Order of two Bloch levels at k = (1/2, 1/2, 0) in a body-centred orthorhombic lattice with space group Ima2

A particle in the infinite continuum has H = −∇² + V, with

V = C₁ − 0.8 C₂ − 0.5 C₃
C₁ = sin x sin y
C₂ = cos y sin z
C₃ = cos 2x cos y cos z

The coordinates are the phases bᵢ·r of the conventional cell's reciprocal basis, so ∇² = ∂x² + 1.5∂y² + 2∂z², with energies in units of ħ²b₁²/2m. Reciprocal vectors G = (h, j, l) have integer entries with h + j + l even, and |G|² = h² + 1.5j² + 2l².

At Bloch vector k = (1/2, 1/2, 0), sector A is even under (x, y, z) → (−x, −y, z). Sector B is odd under (−x, −y, z). Bound their lowest levels, E_A and E_B, and Δ = E_B − E_A.

Bounds are rounded outwards (lower ones down, upper ones up), and each term in a sum's upper bound is rounded up. Percentages and bounds on Δ come from the printed numbers.

Term by term V ≥ −(1×1 + 0.8×1 + 0.5×1) = −2.3, and subdividing the cell proves V ≥ v = −1.38.

Sector A has symmetrized waves of kinetic energy 0.625, 2.625, 2.625, …, of which ten are needed.

function | kinetic energy t | mean square
f₁ = cos(x/2 + y/2) | 0.625 | 1/2
f₂ = cos(3x/2 − y/2) | 2.625 | 1/2
f₃ = cos(x/2 − y/2) sin z | 2.625 | 1/4
f₄ = cos(x/2 − 3y/2) | 3.625 | 1/2
f₅ = cos(3x/2 + y/2) cos z | 4.625 | 1/4
f₆ = cos(3x/2 + 3y/2) | 5.625 | 1/2
f₇ = cos(x/2 + 3y/2) sin z | 5.625 | 1/4
f₈ = cos(3x/2 − 3y/2) cos z | 7.625 | 1/4
f₉ = cos(5x/2 − y/2) cos z | 8.625 | 1/4
f₁₀ = cos(5x/2 + 3y/2) cos z | 11.625 | 1/4

C₁f₁ = −(1/4) f₁ + (1/4) f₂ + (1/4) f₄ − (1/4) f₆
C₂f₁ = (1/2) f₃ + (1/2) f₇
C₃f₁ = (1/4) f₅ + (1/4) f₈ + (1/4) f₉ + (1/4) f₁₀
Vf₁ = −0.25 f₁ + 0.25 f₂ − 0.4 f₃ + 0.25 f₄ − 0.125 f₅ − 0.25 f₆ − 0.4 f₇ − 0.125 f₈ − 0.125 f₉ − 0.125 f₁₀

So f₁ has energy θ = 0.625 − 0.25 = 0.375, and squared couplings (after normalization) w₂ = 0.25² = 0.0625, w₃ = 0.4²/2 = 0.08, w₄ = 0.25² = 0.0625, w₅ = 0.125²/2 = 0.0078125, w₆ = 0.25² = 0.0625, w₇ = 0.4²/2 = 0.08, w₈ = 0.125²/2 = 0.0078125, w₉ = 0.125²/2 = 0.0078125 and w₁₀ = 0.125²/2 = 0.0078125. Orthogonal to f₁, H ≥ t + v ≥ 2.625 − 1.38 = 1.245. By the Schur complement, any E below 1.245 with Σ w/(t + v − E) ≤ θ − E is a lower bound. At E = 0.16 the sum is 0.1425/1.085 + 0.0625/2.085 + 0.0078125/3.085 + 0.1425/4.085 + 0.0078125/6.085 + 0.0078125/7.085 + 0.0078125/10.085 ≤ 0.132 + 0.030 + 0.003 + 0.035 + 0.002 + 0.002 + 0.001 = 0.205, and θ − E = 0.215, so E_A ≥ 0.16. Temple's inequality, with variance Σw = 0.37875 and the second level at least 1.245, gives 0.375 − 0.37875/0.87 ≥ −0.07. V averages 0.25 in f₃, so f₁ + u f₃ has energy (0.375 − 0.4 u + 1.4375 u²)/(1 + 0.5 u²), and u = 0.16 gives E_A ≤ 0.35.

Sector B starts at t = 0.625, 2.625, 2.625, …, of which ten are needed.

function | t | mean square
g₁ = sin(x/2 + y/2) | 0.625 | 1/2
g₂ = sin(3x/2 − y/2) | 2.625 | 1/2
g₃ = sin(x/2 − y/2) sin z | 2.625 | 1/4
g₄ = sin(x/2 − 3y/2) | 3.625 | 1/2
g₅ = sin(3x/2 + y/2) cos z | 4.625 | 1/4
g₆ = sin(3x/2 + 3y/2) | 5.625 | 1/2
g₇ = sin(x/2 + 3y/2) sin z | 5.625 | 1/4
g₈ = sin(3x/2 − 3y/2) cos z | 7.625 | 1/4
g₉ = sin(5x/2 − y/2) cos z | 8.625 | 1/4
g₁₀ = sin(5x/2 + 3y/2) cos z | 11.625 | 1/4

C₁g₁ = (1/4) g₁ + (1/4) g₂ − (1/4) g₄ − (1/4) g₆
C₂g₁ = (1/2) g₃ + (1/2) g₇
C₃g₁ = −(1/4) g₅ − (1/4) g₈ + (1/4) g₉ + (1/4) g₁₀
Vg₁ = 0.25 g₁ + 0.25 g₂ − 0.4 g₃ − 0.25 g₄ + 0.125 g₅ − 0.25 g₆ − 0.4 g₇ + 0.125 g₈ − 0.125 g₉ − 0.125 g₁₀

Here θ = 0.625 + 0.25 = 0.875, and w₂ = 0.25² = 0.0625, w₃ = 0.4²/2 = 0.08, w₄ = 0.25² = 0.0625, w₅ = 0.125²/2 = 0.0078125, w₆ = 0.25² = 0.0625, w₇ = 0.4²/2 = 0.08, w₈ = 0.125²/2 = 0.0078125, w₉ = 0.125²/2 = 0.0078125 and w₁₀ = 0.125²/2 = 0.0078125. E must stay below 2.625 − 1.38 = 1.245. At E = 0.57 the sum is 0.1425/0.675 + 0.0625/1.675 + 0.0078125/2.675 + 0.1425/3.675 + 0.0078125/5.675 + 0.0078125/6.675 + 0.0078125/9.675 ≤ 0.212 + 0.038 + 0.003 + 0.039 + 0.002 + 0.002 + 0.001 = 0.297, and θ − E = 0.305, so E_B ≥ 0.57. Temple's inequality, with variance Σw = 0.37875, gives 0.875 − 0.37875/0.37 ≥ −0.15. V averages −0.25 in g₃, so g₁ + u g₃ has energy (0.875 − 0.4 u + 1.1875 u²)/(1 + 0.5 u²), and u = 0.26 gives E_B ≤ 0.83.

So far 0.22 ≤ Δ ≤ 0.67, which already puts A lower. Now let P project on a sector's n functions of least kinetic energy, listed above or not. Ritz's upper bound ignores the rest. Schur's lower bound keeps the couplings to them, but lowers V to −1.38 among them. Aronszajn's lowers W = V + 1.38 ≥ 0 to WP(PWP)⁻¹PW, and also bounds the second level, which Temple's inequality needs.

sector | n | Ritz (upper) | Schur | Aronszajn | Temple | (upper − best lower)/splitting | time
A | 1 | 0.38 | 0.17 | 0.19 | −0.07 | 40% | 4 ms
A | 4 | 0.317 | 0.241 | 0.247 | 0.179 | 15% | 4 ms
A | 10 | 0.2685 | 0.2640 | 0.2641 | 0.2536 | 0.93% | 5 ms
A | 28 | 0.26480 | 0.26465 | 0.26465 | 0.26394 | 0.032% | 8 ms
A | 63 | 0.2646699 | 0.2646664 | 0.2646664 | 0.2646349 | 0.00074% | 17 ms
B | 1 | 0.88 | 0.57 | 0.61 | −0.15 | 57% | 4 ms
B | 4 | 0.791 | 0.704 | 0.711 | 0.614 | 17% | 4 ms
B | 10 | 0.7410 | 0.7348 | 0.7350 | 0.7142 | 1.3% | 5 ms
B | 28 | 0.73619 | 0.73601 | 0.73601 | 0.73468 | 0.038% | 7 ms
B | 63 | 0.7360314 | 0.7360280 | 0.7360280 | 0.7359827 | 0.00072% | 16 ms

Hence 0.4713581 ≤ Δ ≤ 0.4713650, and A is lower. Among all the levels at this k (uncertified), E_A is band 1 and E_B is band 2.

First-order perturbation theory gives Δ = 0.5. Second order gives 0.375 − 0.1425/2 − 0.0625/3 − 0.0078125/4 − 0.1425/5 − 0.0078125/7 − 0.0078125/8 − 0.0078125/11 ≈ 0.2497 for A, which is provably too low, by about 3.2% of |Δ|. For B it gives 0.875 − 0.1425/2 − 0.0625/3 − 0.0078125/4 − 0.1425/5 − 0.0078125/7 − 0.0078125/8 − 0.0078125/11 ≈ 0.7497, which is provably too high, by about 2.9% of |Δ|.

Against E_A ≈ 0.264667 (from a more precise calculation), at n = 10 the Ritz value, 0.268427, is 0.003760 too high and the Schur bound, 0.264005, is 0.000662 too low. The omitted part of the state has mean kinetic energy 8.7 and mean potential −0.2 (uncertified), where the bound assumes −1.38. Giving every omitted function the least of their kinetic energies, 6.625, makes the Schur bound 0.261924, which multiplies its error by 4.1. Using the floor −2.3 instead makes the Schur bound 0.263313, which multiplies its error by 2.0.